Closed-form bounds for a C₂₄H₁₆ hydrocarbon with five hexagons in the Hubbard model

The molecule is C₂₄H₁₆, with the SMILES C=C1C=CC2=CC(=CC3=CC=CC=C3)C3=CC=CC4=CC=C1C2=C43. Its 24 carbons, numbered in that order, have one π orbital each, and the 28 bonds are 1–2–…–14, 15–16–…–24, 2–22, 5–23, 7–15, 9–14, 15–24 and 19–24. The Hamiltonian is H = −t Σ hᵢⱼ + U Σ nᵢ↑nᵢ↓, where hᵢⱼ = Σσ (c†ᵢσ cⱼσ + h.c.) hops along a bond. Here t = 1 and U = 6, so energies are in units of t.

We bracket E₀, the lowest energy of this finite lattice model with 24 π electrons, from the bond graph and its spectrum. Working figures are rounded, while bounds come from interval arithmetic.

Bounds are rounded outwards (lower ones down, upper ones up), and working figures to the nearest. Gaps and percentages come from the printed bounds, and a percentage after “at least” is rounded down.

The graph is bipartite, with the 12 atoms 1, 3, 5, 7, 9, 11, 13, 16, 18, 20, 22 and 24 on one sublattice and 12 on the other, so by Lieb's theorem the ground state has spin 0. Its adjacency matrix A has no zero eigenvalues, and the eigenvalues are ±x, where y = x² solves y¹² − 28y¹¹ + 337y¹⁰ − … + 36 = 0. So x = 2.5727, 2.1787, 2.0507, 1.8705, 1.4614, 1.4142, 1.2317, 1 (twice), 0.9183, 0.6312 and 0.1891. Dropping the repulsion gives E₀ ≥ −2Σx ≥ −33.038.

At half filling the repulsion equals 3Σ(nᵢ − 1)². Give each atom all of its repulsion and half of each hop. Its d neighbours act as one orbital with hopping √d/2, so that star's lowest energy is 1.5 − √(2.25 + d). With one of degree 1, 14 of degree 2 and nine of degree 3, E₀ ≥ −0.3028 − 14×0.5616 − 9×0.7913 = −15.2869.

Langer and Mattis's bound splits H − 36 by spin, into two copies of Tσ + 1.5Σsᵢ(nᵢσ − ½), where Tσ is one spin's hopping and sᵢ = 2nᵢ,−σ − 1 = ±1 is conserved. With s the diagonal matrix of those signs, each is at least −½tr√(A² + 2.25 − 1.5(As + sA)). Changing sign on one sublattice reverses only the last term, so by concavity it can be dropped:
E₀ ≥ 36 − tr√(A² + 2.25) ≈ 36 − 2(2.9781 + 2.6451 + 2.5407 + 2.3977 + 2.0942 + 2.0615 + 1.9409 + 2×1.8028 + 1.7588 + 1.6274 + 1.5119) = −14.3238, and the certified bound is E₀ ≥ −14.324.

Counting closed walks avoids the eigenvalues. From tr A² = 56, Jensen's inequality gives E₀ ≥ 36 − 24√(7/3 + 2.25) ≥ −15.381. The graph has 28 bonds, 41 two-bond paths, 60 three-bond paths, nine three-armed stars and five 6-cycles, so tr A⁴ = 2×28 + 4×41 = 220 and tr A⁶ = 2×28 + 12×41 + 6×60 + 12×9 + 12×5 = 1076. The Gauss rule with these moments of y = x² has nodes at the roots of 134y² − 844y + 741, 1.0545 and 5.2440, with weights 16.6741 and 7.3259. It can only overestimate √(y + 2.25), whose fourth derivative is negative, so E₀ ≥ −14.366, which recovers 96% of the 1.057 that Jensen lost.

For upper bounds, let the two spins fill the negative levels of −A with opposite staggered potentials ±Δ. At Δ = 2.6, with ω = √(x² + Δ²), each eigenvalue ±x contributes −x²/ω to the hopping energy and Δ/ω to the total staggered moment.

x | eigenvalues | ω | x²/ω | Δ/ω
2.5727 | 2 | 3.658 | 1.809 | 0.711
2.1787 | 2 | 3.392 | 1.399 | 0.767
2.0507 | 2 | 3.311 | 1.270 | 0.785
1.8705 | 2 | 3.203 | 1.092 | 0.812
1.4614 | 2 | 2.983 | 0.716 | 0.872
1.4142 | 2 | 2.960 | 0.676 | 0.878
1.2317 | 2 | 2.877 | 0.527 | 0.904
1.0000 | 4 | 2.786 | 0.359 | 0.933
0.9183 | 2 | 2.757 | 0.306 | 0.943
0.6312 | 2 | 2.676 | 0.149 | 0.972
0.1891 | 2 | 2.607 | 0.014 | 0.997

The hopping energy is −17.352, and the moment per atom is m = 0.8756. Each atom's double occupancy is (1 − mᵢ²)/4, and uneven moments only lower the total, so this spin-density wave's repulsion is at most 36(1 − m²) ≈ 8.400, and E₀ ≤ −8.952. A self-consistent unrestricted determinant reaches −8.977, with |n↑ − n↓| = 0.95 (1), 0.90 (8), 0.89 (3, 4, 6, 10, 11, 12, 13, 14, 16, 17, 18, 20, 21), 0.85 (23) and 0.84 (2, 5, 7, 9, 15, 19, 22, 24) on the atoms in brackets.

A product of singlets puts the six-electron ground state on the hexagons {2, 3, 4, 5, 22, 23}, {9, 10, 11, 12, 13, 14} and {15, 16, 17, 18, 19, 24} (at most −2.6485 each) and the two-electron one on 7–8 and 20–21 (3 − √13 = −0.6056 each), and leaves one electron on each of atoms 1 and 6. The other eight bonds average to zero, so E₀ ≤ −9.156.

With the product of singlets, −14.324 ≤ E₀ ≤ −9.156, a gap of 56% of that state's binding energy from separate atoms. A matrix-product state of bond dimension 200 reaches −11.298, so at least 41% of that gap is on the upper side. The ground state is also a trial state at any other U′, with energy E₀ + (U′ − 6)D, where D = Σ⟨nᵢ↑nᵢ↓⟩. Langer and Mattis's bound is −22.116 at U′ = 2.5 and −7.460 at U′ = 14, so (−7.460 + 11.298)/8 ≤ D ≤ (−11.298 + 22.116)/3.5. The mean double occupancy D/24 therefore lies between 0.019 and 0.129.